A Delsarte–Yudin test of the axes through an eigenspace embedding of the Higman–Sims graph as a ground state of exp(−r²) on ℝP²¹

N = 100 undirected axes in ℝ²² act as classical particles. Two at an angle θ have the distance r = sin θ. The energy E sums exp(−r²) over all 4950 pairs, and E₀ is its minimum. The candidate is the axes through the vertices of the Higman–Sims graph, which is distance-regular with intersection array {22, 21; 1, 6}, projected on the eigenspace −8 of its adjacency matrix and normalized.

Bounds are rounded outwards (lower ones down, upper ones up). Unlike other decimals, differences from a bound (also as percentages) use its printed value.

A vertex has 22, 77 others at graph distances 1, 2. The eigenvalue equation for the inner products t_i at distance i reads 22t₁ = −8, 1 + 21t₂ = −8t₁, so they are −4/11, 1/11. Their squares sum to 50/11 over all vertices, which confirms the dimension 100/(50/11) = 22. For axes these inner products are squared.

With t = cos²θ, a pair has f(t) = exp(t − 1). The zonal polynomials of ℝP²¹ are P₁ = (22t − 1)/21, P₂ = (208t² − 48t + 1)/161, P₃ = (1456t³ − 728t² + 78t − 1)/805, … Decimals are calculated from unrounded values, and then rounded.
t | partners n | f | P₁ | P₂ | P₃
1/121 | 77 | 0.3709324 | −3/77 | 9041/2357201 | −0.00050220
16/121 | 22 | 0.4198874 | 1/11 | −3577/336743 | −6.0546×10⁻⁵
So E/N = ½ Σ n f = 18.89966. The candidate's structure factors S_k = 1 + Σ n P_k are S₁ = 0, S₂ = 32500/30613, S₃ = 0.96000, so it's a 1-design. Any configuration's S_k are sums of squares, and for h = Σ c_k P_k,
2E/N = 100c₀ − h(1) + Σ n (f − h) + Σ_(k≥1) c_k S_k.
A bound needs h ≤ f and c₁, c₂, … ≥ 0.

Interpolating f at its own 1/121, 1/121, 16/121, 16/121 gives Newton coefficients 0.3709324, 0.3709324, 0.1933736, 0.06580053, and h = 0.3857164 + 0.3954849 P₁ + 0.167568 P₂ + 0.0363801 P₃. It proves E₀/N ≥ 18.7932, and misses the candidate by (c₂S₂ + c₃S₃)/2 ≈ 0.106.

With S₁ = 0 the 99 partners have the mean t = 13/363, so Jensen's inequality suggests a tangent nearby. At t = 1/28, f = 0.3812554 and f′ = 0.3812554, so the tangent is h = 0.384969 + 0.3639256 P₁. The slack f − h = (t − 1/28)² f⁽²⁾(ξ)/2 is nonnegative, like every derivative of f. Hence E₀/N ≥ (100c₀ − h(1))/2 ≈ (100 × 0.384969 − 0.7488946)/2, and
18.8740 ≤ E₀/N ≤ 18.8997.

These bounds differ by 0.0257, which is 13% of the 0.193 saved over random positions. Of the slack, 21.4% comes from t = 1/121 and 78.6% from t = 16/121. The candidate is not a ground state: numerical descent reaches a verified E/N ≤ 18.8766, which is below the candidate's E/N by 0.0231, or 90% of the gap. So 18.8740 ≤ E₀/N ≤ 18.8766.